Ising model on the hyperkagome lattice, with J₁, J₂, J₂′ and h

The infinite hyperkagome lattice has sites (1,−1,−1), (2,0,−1), (−1,1,−1), (1,0,0), (0,1,0), (−1,2,0), (−1,−1,1), (0,0,1), (2,2,1), (0,−1,2), (2,1,2), (1,2,2), repeated with periods (4,0,0), (0,4,0) and (0,0,4), with metric R² = x² + y² + z². Each site has a spin σ = ±1, and H = Σ J σᵢσⱼ − Σ h σᵢ, counting each pair once, with couplings labelled by symmetry class.

class | R² | example | pairs per site
1 | 2 | (1,0,0) to (0,1,0) | 2
2 | 6 | (2,0,−1) to (0,1,0) | 2
2′ | 6 | (1,0,0) to (−1,−1,1) | 1

Bound the ground-state energy per site, E₀, for (J₁, J₂, J₂′, h) = (6, 4, 5, 24), (4, 1, 1, 1), (3, 1, 2, 15), (−5, −2, 1, 1), (3, 1, −1, 1) and (−3, 2, 3, 2).

With spatial averages M = ⟨σ⟩ and C = ⟨σᵢσⱼ⟩, the energy per site is E = 2J₁C₁ + 2J₂C₂ + J₂′C₂′ − hM. An inequality that holds in every state of a small cluster can be averaged over all the cluster's symmetry images. That makes it a linear constraint on these moments in any configuration, periodic or not. Below, a, b, c, … are the values on a cluster's sites, in order, and brackets give the classes of their pairs. Each step adds a constraint that the last optimum violates, and minimizes E again. The steps were picked from a wider search, with the final certificate known.

For (6, 4, 5, 24), E = −24M + 12C₁ + 8C₂ + 5C₂′. Term by term, E ≥ −49 at the moments (M, C₁, C₂, C₂′) = (1, −1, −1, −1).
On the pair a (1,0,0), b (0,1,0) [in class 1], L₁ = ⟨(1−a)(1−b)⟩ = 1 − 2M + C₁ ≥ 0. It was −2 at the last optimum; now linear programming gives E ≥ −25 at (1, 1, −1, −1).
On (1,0,0), (−1,−1,1) [in class 2′], L₂ = ⟨(1−a)(1−b)⟩ = 1 − 2M + C₂′ ≥ 0. It was −2, but (0, −1, −1, −1) still reaches −25.
On the triangle a (1,0,0), b (0,1,0), c (−1,−1,1) [ab in class 1; bc in 2; ac in 2′], ⟨(a+b+c)²⟩ = 3 + 2C₁ + 2C₂ + 2C₂′ ≥ 1, as the sum is odd, so L₃ = 1 + C₁ + C₂ + C₂′ ≥ 0. It was −2; now E ≥ −20 at (1/2, 0, −1, 0).
On (2,0,−1), (0,1,0) [in class 2], L₄ = ⟨(1−a)(1−b)⟩ = 1 − 2M + C₂ ≥ 0. It was −1; now E ≥ −49/3 at (1/3, −1/3, −1/3, −1/3).
On the tetrahedron a (1,0,0), b (0,1,0), c (−1,−1,1), d (0,0,1) [ab, ad, bd, cd in 1; bc in 2; ac in 2′], ⟨(a+b+c+d−1)²⟩ = 5 − 8M + 8C₁ + 2C₂ + 2C₂′ ≥ 1, so L₅ = 2 − 4M + 4C₁ + C₂ + C₂′ ≥ 0. It was −4/3; now E ≥ −25/2 at (1/4, 0, −1/2, −1/2).
The certificate is E + 25/2 = (13/8)L₂ + (1/2)L₃ + (37/8)L₄ + (23/8)L₅, in which no term is negative. From above, a search of periodic cells suggests σ = −1 only at (2,0,−1), (1,0,0), (0,0,1), (−2,2,1), (2,2,1), (−1,3,1), (2,1,2), (2,0,3), (0,0,5), with periods (4,4,0), (4,0,4), (0,4,4) (24-site cell). Per cell 24 of 48, 36 of 48 and 18 of 24 pairs are antiparallel, which matches the optimum, so E₀ = −25/2.
Relative to the ordering energy (a uniformly random configuration’s energy minus this one’s), 25/2, the gap went 292%, 100%, 100%, 60%, 31%, 0, and dropping one constraint reopens it to 15% (L₂), 4.0% (L₃), 47% (L₄) or 31% (L₅). For general couplings the multipliers are (10J₂′ + 3h − 8J₁ − 12J₂)/16 on L₂, (4J₂ + 2J₂′ − h)/4 on L₃, (20J₂ + 3h − 8J₁ − 6J₂′)/16 on L₄ and (8J₁ − 4J₂ − 2J₂′ + h)/16 on L₅. Varying h alone, the proof holds for 46/3 ≤ h ≤ 26. Above 26 the structure is beaten by σ = −1 only where x + y + z ≡ 3 mod 4 (12-site cell), with moments (1/2, 0, 0, 0).

For (4, 1, 1, 1), E = −M + 8C₁ + 2C₂ + C₂′. With L₁ to L₅, E ≥ −17/2 at (−1/2, −1, −1, 1).
On (1,0,0), (0,1,0), (0,0,1) [all pairs in class 1], (a+b+c)² ≥ 1 gives L₆ = 1 + 3C₁ ≥ 0. It was −2; now E ≥ −13/3 at (0, −1/3, −1, 1/3).
On (2,0,−1), (1,0,0), (0,1,0) [ab, bc in 1; ac in 2], (a+b+c)² ≥ 1 gives L₇ = 1 + 2C₁ + C₂ ≥ 0. It was −2/3; now E ≥ −11/3 at (0, −1/3, −1/3, −1/3).
The certificate is E + 11/3 = (3/4)L₃ + (1/4)L₅ + (17/12)L₆ + L₇. Take σ = −1 only where y ≡ 1 mod 2 (12-site cell). Per cell 16 of 24, 16 of 24 and 8 of 12 pairs are antiparallel, which matches the optimum, so E₀ = −11/3.
Relative to the ordering energy, 11/3, the gap went 132%, 18%, 0, and dropping one constraint reopens it to 14% (L₃), 9.1% (L₅), 77% (L₆) or 18% (L₇). For general couplings the multipliers are (4J₂′ − h)/4 on L₃, h/4 on L₅, (8J₁ − 16J₂ + 4J₂′ − 3h)/12 on L₆ and 2J₂ − J₂′ on L₇. Varying h alone, the proof holds for 0 ≤ h ≤ 4.

For (3, 1, 2, 15), E = −15M + 6C₁ + 2C₂ + 2C₂′. With L₁ to L₇, E ≥ −15/2 at (1/2, 0, 0, 0).
The certificate is E + 15/2 = (7/2)L₁ + (11/8)L₂ + (11/8)L₄ + (5/8)L₅. Take σ = −1 only where x + y + z ≡ 3 mod 4 (12-site cell). Per cell 12 of 24, 12 of 24 and 6 of 12 pairs are antiparallel, which matches the optimum, so E₀ = −15/2.
Relative to the ordering energy, 15/2, dropping one constraint reopens the gap to 47% (L₁), 24% (L₂), 24% (L₄) or 11% (L₅). As C₁ = −(1/4)L₂ − (1/4)L₄ + (1/4)L₅, any configuration within ε of E₀ has −(2/11)ε ≤ C₁ ≤ (2/5)ε.

For (−5, −2, 1, 1), E = −M − 10C₁ − 4C₂ + C₂′. With L₁ to L₇, E ≥ −15 at (0, 1, 1, −1).
On the sites of L₃, (a−b+c)² ≥ 1 gives L₈ = 1 − C₁ − C₂ + C₂′ ≥ 0. It was −2; now E ≥ −14 at (1, 1, 1, 1).
The certificate is E + 14 = (1/2)L₂ + (1/2)L₈ + (19/2)(1 − C₁) + (7/2)(1 − C₂). Take σ = +1 everywhere. Per cell 0 of 24, 0 of 24 and 0 of 12 pairs are antiparallel, which matches the optimum, so E₀ = −14.
Relative to the ordering energy, 14, the gap went 7.1%, 0, and dropping one constraint reopens it to 7.1% (L₈). Dropping just L₂ costs nothing. As M = 1 − (1/2)L₂ + (1/2)L₈ − (1/2)(1 − C₁) − (1/2)(1 − C₂), and M ≤ 1 always, any configuration within ε of E₀ has 1 − ε ≤ M ≤ 1.

For (3, 1, −1, 1), E = −M + 6C₁ + 2C₂ − C₂′. With L₁ to L₈, E ≥ −4 at (1/3, −1/3, −1/3, 1).
On a (2,1,−2), b (1,−1,−1), c (2,0,−1), d (3,1,−1), e (1,0,0), f (0,1,0), g (4,1,0), k (3,2,0), l (0,0,1), m (2,2,1), o (3,3,1), p (2,1,2), r (1,2,2), add these lines, whose means follow the arrows:
  −2(b + l + o + r) − 4(c + d + k) − 6(e + m) → −32M
  5(ce + km) + 2(bc + be + cd + dk + el + ko + mo + mr) + ef + mp − (ac + gk) → 26C₁
  4(de + dm) + 2(bl + cf + kp + or) + ak + cg → 18C₂
  −(ae + gm) − 4ck → −6C₂′
  4em − 2(fr + lp) → 0, in a further class 2‴, with R² = 6
  cm + ek − (af + gp) → 0, in a further class 3, with R² = 8
Over 2¹³ states the least sum is −26, so L₉ = 13 − 16M + 13C₁ + 9C₂ − 3C₂′ ≥ 0. It was −8/3; now E ≥ −23/6 at (1/6, −1/3, −1/3, 1).
The certificate is E + 23/6 = (37/48)L₆ + (23/16)L₇ + (1/16)L₉ + (13/16)(1 − C₂′). Take σ = −1 only where 2x + y ≡ 0, 3 mod 4 (12-site cell). Per cell 16 of 24, 16 of 24 and 0 of 12 pairs are antiparallel, and the moments are (0, −1/3, −1/3, 1), so −23/6 ≤ E₀ ≤ −11/3. The gap, (1/16)·(8/3) = 1/6, comes from L₉ = 8/3. The search did not close it.
Relative to the ordering energy, 11/3, the gap went 9.1%, 4.5%, and dropping one constraint widens it to 36% (L₆), 31% (L₇) or 9.1% (L₉).

For (−3, 2, 3, 2), E = −2M − 6C₁ + 4C₂ + 3C₂′. With L₁ to L₉, E ≥ −13 at (0, 1, −1, −1).
On the sites of L₇, (a−b+c)² ≥ 1 gives L₁₀ = 1 − 2C₁ + C₂ ≥ 0. It was −2; now E ≥ −19/3 at (0, 1/3, −1/3, −1).
On (1,−1,−1), (1,0,0), (0,1,0) [ab, bc in 1; ac in 2′], (a−b+c)² ≥ 1 gives L₁₁ = 1 − 2C₁ + C₂′ ≥ 0. It was −2/3; now E ≥ −29/5 at (1/5, 1/5, −3/5, −3/5).
On the sites of L₉, add:
  −(f + l + p + r) − 2(a + b + c + g + k + o) → −16M
  fl + pr − (ef + el + mp + mr) − 3(cd + ce + dk + km) → −14C₁
  4(ak + cg) + 3(de + dm) + 2(ab + bl + cf + go + kp + or) → 26C₂
  4(ae + ck + gm) + 2(bf + op) → 16C₂′
  2em − (fr + lp) → 0, in class 2‴
Over 2¹³ states the least sum is −28, so L₁₂ = 14 − 8M − 7C₁ + 13C₂ + 8C₂′ ≥ 0. It was −8/5; now E ≥ −49/9 at (7/27, 7/27, −13/27, −13/27).
On a cluster of 13 sites, optimized weights (not listed), checked on all 2¹³ states, give L₁₃ = 27 − 17M − 18C₁ + 24C₂ + 14C₂′ ≥ 0. It was −10/27; now E ≥ −711/131 at (21/131, 31/131, −69/131, −69/131).
The certificate is E + 711/131 = (120/131)L₁₀ + (149/131)L₁₁ + (20/131)L₁₂ + (6/131)L₁₃. Take σ = −1 only at (1,−1,−5), (2,0,−5), (3,1,−5), (1,3,−5), (2,0,−1), (2,4,−1), (7,−2,0), (1,0,0), (5,0,0), (0,1,0), (−5,2,0), (7,2,0), (1,4,0), (5,4,0), (0,5,0), (2,−2,1), (6,−2,1), (−5,−1,1), (7,−1,1), (0,0,1), (4,0,1), (2,2,1), (6,2,1), (−5,3,1), (7,3,1), (0,4,1), (4,4,1), (1,−2,2), (0,−1,2), (−2,1,2), (2,1,2), (1,2,2), (0,3,2), (−2,5,2), (2,5,2), (−6,0,3), (−5,1,3), (−1,1,3), (−2,4,3), (−1,5,3), (0,1,4), (0,0,5), (0,−1,6), (1,2,6), (0,3,6), (1,3,7), with periods (4,0,4), (0,8,0), (8,4,−8) (96-site cell). Per cell 76 of 192, 144 of 192 and 76 of 96 pairs are antiparallel, and the moments are (1/24, 5/24, −1/2, −7/12), so −711/131 ≤ E₀ ≤ −61/12. The gap, (120/131)·(1/12) + (20/131)·(25/24) + (6/131)·(19/8) = 541/1572, comes from L₁₀ = 1/12, L₁₂ = 25/24 and L₁₃ = 19/8. The search did not close it.
Relative to the ordering energy, 61/12, the gap went 156%, 25%, 14%, 7.1%, 6.8%, and dropping one constraint widens it to 35% (L₁₀), 21% (L₁₁), 7.6% (L₁₂) or 7.1% (L₁₃). The simpler choice of σ = −1 only at (1,0,−4), (2,2,−3), (2,1,−2), (1,2,−2), (0,0,1), (3,3,1), (0,3,2), (3,1,3), (0,1,4), (3,2,4), (2,0,7), (1,3,7), with periods (4,0,0), (0,4,0), (0,0,12) (36-site cell) has moments (1/3, 1/3, −1/3, −1/3), so the certificate's nonzero terms are L₁₂ = 2 and L₁₃ = 8/3, and it lies (20/131)·2 + (6/131)·(8/3) = 56/131 above the lower bound.

The searches whose results were kept took 1 s.